He⁺ in a spherical cavity with a harmonic potential: hypervirial bounds

In atomic units, H = −½∇² − 2/r + 8r² acts in the 3D continuum region r < 1, with ψ = 0 at r = 1. Use moments of the density to locate E, the lowest level with ℓ = 3, and its force on the wall at r = R = 1, meaning −∂E/∂R at fixed potential. Levels are counted within that sector.

Bounds, including intermediate ones, are rounded outwards (lower ones down, upper ones up), and the e at which the search starts is rounded down. Gaps come from the printed numbers.

With r = x and e = 2E, u = r × (radial function) obeys −u″ + Qu = eu, where Q = 12/x² − 4/x + 16x². Let ∫u² dx = 1 and w = u′(1)². For g(0) = 0, the commutator with g∂ + ∂g gives ⟨Dg⟩ = g(1)w, where Dg = ½g‴ + 2(e − Q)g′ − Q′g. So
  g = x: w = 2e + 4⟨1/x⟩ − 64⟨x²⟩
  g = x²: w = 4e⟨x⟩ − 24⟨1/x⟩ + 12 − 96⟨x³⟩
  g = x³: w = 6e⟨x²⟩ − 45 + 20⟨x⟩ − 128⟨x⁴⟩
  g = x⁴: w = 8e⟨x³⟩ − 60⟨x⟩ + 28⟨x²⟩ − 160⟨x⁵⟩
  g = x⁵: w = 10e⟨x⁴⟩ − 66⟨x²⟩ + 36⟨x³⟩ − 192⟨x⁶⟩
  g = x⁶: w = 12e⟨x⁵⟩ − 60⟨x³⟩ + 44⟨x⁴⟩ − 224⟨x⁷⟩
  g = x⁷: w = 14e⟨x⁶⟩ − 39⟨x⁴⟩ + 52⟨x⁵⟩ − 256⟨x⁸⟩
  g = x⁸: w = 16e⟨x⁷⟩ + 60⟨x⁶⟩ − 288⟨x⁹⟩
If Dg > 0 inside and g(1) ≤ 0, the two sides have opposite signs, so no level has that e. Dg is linear in e, so checking two energies excludes all between. The windows below are placed knowing the levels, from local-energy bounds.

The term 8r² is at least 0. Removing the wall at r = 1 lowers every level, to the Coulomb level n = 3 + 1 = 4, so E ≥ −2²/(2·4²) = −0.1250. The search therefore starts at e = −1.

g = x − 2x² + x³ has g(1) = 0 and
  x·Dg = e(2x − 8x² + 6x³) + 52 − 69x + 20x² − 64x³ + 192x⁴ − 128x⁵.
At e = −1 that is 52 − 71x + 28x² − 70x³ + 192x⁴ − 128x⁵, whose coefficients of x^j(1 − x)^(5 − j) are 52, 189, 264, 108, 112, 3.
At e = 24 that is 52 − 21x − 172x² + 80x³ + 192x⁴ − 128x⁵, which stays above 2.4 on 0 < x < 1, coming closest near x = 0.87.
This excludes −1 ≤ e ≤ 24.

g = x − 3x³ + 2x⁴ has g(1) = 0 and
  x·Dg = e(2x − 18x³ + 16x⁴) + 4 + 135x − 180x² − 8x³ + 384x⁵ − 320x⁶.
At e = 24 that is 4 + 183x − 180x² − 440x³ + 384x⁴ + 384x⁵ − 320x⁶, which stays above 3.9 on 0 < x < 1, coming closest near x = 0.
At e = 31 that is 4 + 197x − 180x² − 566x³ + 496x⁴ + 384x⁵ − 320x⁶, which stays above 1.6 on 0 < x < 1, coming closest near x = 0.81.
This excludes 24 ≤ e ≤ 31.

g = x − 7x² + 26x³ − 46x⁴ + 36x⁵ − 10x⁶ has g(1) = 0 and
  x·Dg = e(2x − 28x² + 156x³ − 368x⁴ + 360x⁵ − 120x⁶) + 172 − 1254x + 3280x² − 3728x³ + 2568x⁴ − 3768x⁵ + 7360x⁶ − 6912x⁷ + 2240x⁸.
At e = 31 that is 172 − 1192x + 2412x² + 1108x³ − 8840x⁴ + 7392x⁵ + 3640x⁶ − 6912x⁷ + 2240x⁸, which stays above 6.3 on 0 < x < 1, coming closest near x = 0.38.
At e = 40 that is 172 − 1174x + 2160x² + 2512x³ − 12152x⁴ + 10632x⁵ + 2560x⁶ − 6912x⁷ + 2240x⁸, which stays above 0.51 on 0 < x < 1, coming closest near x = 0.70.
This excludes 31 ≤ e ≤ 40.

g = 10x − 139x² + 819x³ − 2583x⁴ + 4625x⁵ − 4683x⁶ + 2492x⁷ − 541x⁸ has g(1) = 0 and
  x·Dg = e(20x − 556x² + 4914x³ − 20664x⁴ + 46250x⁵ − 56196x⁶ + 34888x⁷ − 8656x⁸) + 3376 − 38523x + 171360x² − 378214x³ + 460824x⁴ − 408072x⁵ + 542864x⁶ − 920460x⁷ + 1048992x⁸ − 637952x⁹ + 155808x¹⁰.
At e = 65 that is 3376 − 37223x + 135220x² − 58804x³ − 882336x⁴ + 2598178x⁵ − 3109876x⁶ + 1347260x⁷ + 486352x⁸ − 637952x⁹ + 155808x¹⁰, which stays above 2.9 on 0 < x < 1, coming closest near x = 1.
At e = 76 that is 3376 − 37003x + 129104x² − 4750x³ − 1109640x⁴ + 3106928x⁵ − 3728032x⁶ + 1731028x⁷ + 391136x⁸ − 637952x⁹ + 155808x¹⁰, which stays above 2.1 on 0 < x < 1, coming closest near x = 0.84.
This excludes 65 ≤ e ≤ 76.

Local-energy bounds show that the lowest level is the only one between e = 40 and 65, with the next Δ ≈ 57.2 higher. For each degree of g, linear programs extend chains of excluded windows inwards from those two values until the steps become small, each aimed part of the way to the known level and checked exactly. On what is left, any g with g(1) = 1 puts w between the extremes of Dg.
degree | new windows | e ≥ | e ≤ | gap/Δ | w ≥ | w ≤ | seconds
4 | 0 | 40 | 65 | 0.44 | 54 | 109 | 0.06
6 | 3 | 44 | 65 | 0.37 | 64 | 109 | 0.1
8 | 9 | 48.1 | 52.5 | 0.077 | 72.6 | 81.9 | 0.3
10 | 12 | 50.06 | 50.70 | 0.011 | 76.6 | 78.0 | 0.4
12 | 12 | 50.248 | 50.311 | 0.0011 | 77.03 | 77.17 | 0.6
14 | 10 | 50.2855 | 50.2905 | 8.7e-5 | 77.116 | 77.128 | 0.7
The best of these give 25.1427 ≤ E ≤ 25.1453, and the force w/(2R³) = w/2 lies between 38.5580 and 38.5640.

The eigenfunction has e ≈ 50.29, ⟨1/x⟩ ≈ 1.563, ⟨x⟩ ≈ 0.6688 and ⟨x²⟩ ≈ 0.4641 (uncertified), so the first relation reads w ≈ 100.58 + 6.25 − 29.70 ≈ 77.1.